The lowest energy per electron in the pair-hopping model on the pyrochlore lattice

Spin-½ electrons move on an infinite three-dimensional lattice with sites A, B, C and D in each cell. Each cell's bonds, with the far end's cell offset in brackets, are A–B, A–C, A–D, B–C, B–D, C–D, B–A(1,0,0), C–A(0,1,0), D–A(0,0,1), B–D(1,0,−1), B–C(1,−1,0), C–D(0,1,−1). Each site has six bonds.

  H = Σ_bonds [−t T_ij − W P_ij] + Σ_sites U d_i,

with T_ij = Σ_σ (c†_iσ c_jσ + h.c.), n_i = n_i↑ + n_i↓, d_i = n_i↑ n_i↓ and P_ij = c†_i↑ c†_i↓ c_j↓ c_j↑ + h.c. Here t = 1, W = 2 and U = 4. What is the least x = x_c for which H + xN ≥ 0 at every electron number N? Then −x_c is the infimum of the energy per electron.

Bounds are rounded outwards (lower ones down, upper ones up), and Lanczos's values of Δ up; a tiny safety margin can shift even round values. Percentages come from the printed bounds.

A lower bound on x_c. A pair of energy Δ shows that x_c ≥ −Δ/2. At wave vector k the one-electron levels solve ε⁴ − (12 + 2 cos k₁ + 2 cos k₂ + 2 cos k₃ + 2 cos(k₁ − k₃) + 2 cos(k₁ − k₂) + 2 cos(k₂ − k₃))ε² + (16 + 8 cos k₁ + 8 cos k₂ + 8 cos k₃ + 8 cos(k₁ − k₃) + 8 cos(k₁ − k₂) + 8 cos(k₂ − k₃))ε − 8 cos k₁ − 8 cos k₂ − 8 cos k₃ − 8 cos(k₁ − k₃) − 8 cos(k₁ − k₂) − 8 cos(k₂ − k₃) = 0. Apply c†_A↑ c†_A↓ + c†_B↑ c†_B↓ + c†_C↑ c†_C↓ + c†_D↑ c†_D↓, summed over the cells R with phase exp(ik·R) at k = (0, 0, 0), to the empty lattice. Lanczos's recursion from this state has the diagonal elements −8, −4, −4, −60/11, ≈−4.1744 and squared couplings 24, 12, 44/3, 4204/363. Numbers marked ≈ are rounded from exact fractions, which the later steps use. Two vectors give Δ = −6 − √(4 + 24) ≤ −11.2915, and further ones −11.8190, −12.0281 and −12.1096.
A larger basis has every configuration, up to translation, that H reaches in a few steps from a pair within one site. With 100 of them, the lowest Δ is about −11.819 at k = (0, 0, 0), −10.692 at (0, 0, π/2), −9.368 at (0, 0, π), −10.281 at (0, π/2, π/2), −8.810 at (0, π, π/2), −7.719 at (0, π, π) and −10.067 at (2π/3, 2π/3, 2π/3). At k = (0, 0, 0) the proved bounds are:
steps | configurations | x_c is at least
1 | 28 | 5.6457
2 | 100 | 5.9095
3 | 292 | 6.0180
4 | 604 | 6.0568
One electron at k = (0, 0, 0) has energy at most −6.0000, so x_c ≥ 6, which is no better.

An upper bound. Spread the terms of one cell of H + xN over equivalent places in a cluster operator h. The whole is then a positive sum of symmetric copies of h, so if the empty state is lowest in each, it is an exact ground state. The table has the least x for which this was proved, with each type of term's total shared equally and with the shares optimized. All sites are equivalent. Sites are named by position, so B100 is site B of cell (1,0,0).
row | sites | bonds | equal weights | optimized | excess over 6.0568 | seconds
(a) | A000 B000 | 1 | 8.325 | 8.325 | 37% | <0.1
(b) | A000 B000 C000 | 3 | 7.773 | 7.773 | 28% | <0.1
(c) | A000 B000 C000 D000 | 6 | 7.465 | 7.465 | 23% | <0.1
(d) | A000 B000 C000 D000 A001 | 7 | 8.273 | 7.261 | 20% | 0.1
(e) | A001 B001 C001 D001 D010 A011 | 9 | 8.029 | 7.113 | 17% | 0.3
(f) | A011 B011 C011 D011 C101 D110 A111 | 12 | 7.683 | 7.001 | 16% | 0.8
(g) | A011 B011 C011 D011 A012 C101 D110 A111 | 13 | 8.223 | 6.929 | 14% | 4

Row (a), with sites numbered from 1 as listed, has bonds 12. At x = 8.33, take
  h = −12 T_12 − 24 P_12 + 16(d_1 + d_2)/2 + 33.32(n_1 + n_2)/2.
With 1, 2, … electrons the lowest levels are all positive: about 4.66, 0.02, 45.98, 82.64. So x_c ≤ 8.33. The table's 8.325 has a separate certificate, not shown, with less rounded coefficients.

Row (b) has bonds 12 13 23. At x = 7.78, take
  h = −12(T_12 + T_13 + T_23)/3 − 24(P_12 + P_13 + P_23)/3 + 16(d_1 + d_2 + d_3)/3 + 31.12(n_1 + n_2 + n_3)/3.
The levels are all positive: about 2.37, 0.02, 18.79, 30.83, 58.53, 78.24. So x_c ≤ 7.78. The table's 7.773 has a separate certificate.

Row (d) has bonds 12 13 14 23 24 34 45. At x = 7.27, take
  h = −3.543(T_12 + T_13 + T_23)/3 − 7.227(T_14 + T_24 + T_34)/3 − 1.23 T_45 − 8.426(P_12 + P_13 + P_23)/3 − 11.79(P_14 + P_24 + P_34)/3 − 3.784 P_45 + 9.617(d_1 + d_2 + d_3)/3 + 1.738 d_4 + 4.645 d_5 + 17.314(n_1 + n_2 + n_3)/3 + 11.521 n_4 + 0.245 n_5.
The levels are all positive: about 0.008, 0.02, 0.94, 5.23, 13.88, 19.49, 31.78, 40.51, 58.77, 74.16. So x_c ≤ 7.27. The table's 7.261 has a separate certificate.

Row (e) has bonds 12 13 14 23 24 34 35 36 56. At x = 7.12, take
  h = −0.435(T_12 + T_14 + T_24)/3 − 7.2(T_13 + T_23 + T_34)/3 − 4.51(T_35 + T_36)/2 + 0.145 T_56 − 3.801(P_12 + P_14 + P_24)/3 − 11.354(P_13 + P_23 + P_34)/3 − 7.947(P_35 + P_36)/2 − 0.898 P_56 + 10.384(d_1 + d_2 + d_4)/3 − 0.602 d_3 + 6.218(d_5 + d_6)/2 + 8.488(n_1 + n_2 + n_4)/3 + 16.031 n_3 + 3.961(n_5 + n_6)/2.
The levels are all positive: about 0.59, 0.009, 2.33, 4.91, 8.75, 12.86, 17.27, 22.16, 28.41, 34.31, 55.24, 72.96. So x_c ≤ 7.12. The table's 7.113 has a separate certificate.

Row (g) is best, and equal weights reach only 7.465. Result: 6.0568 ≤ x_c ≤ 6.929. So no larger complex can lie more than 0.8722 per electron below the best of the trial states. The upper bound comes from row (g), by a separate certificate that is not shown.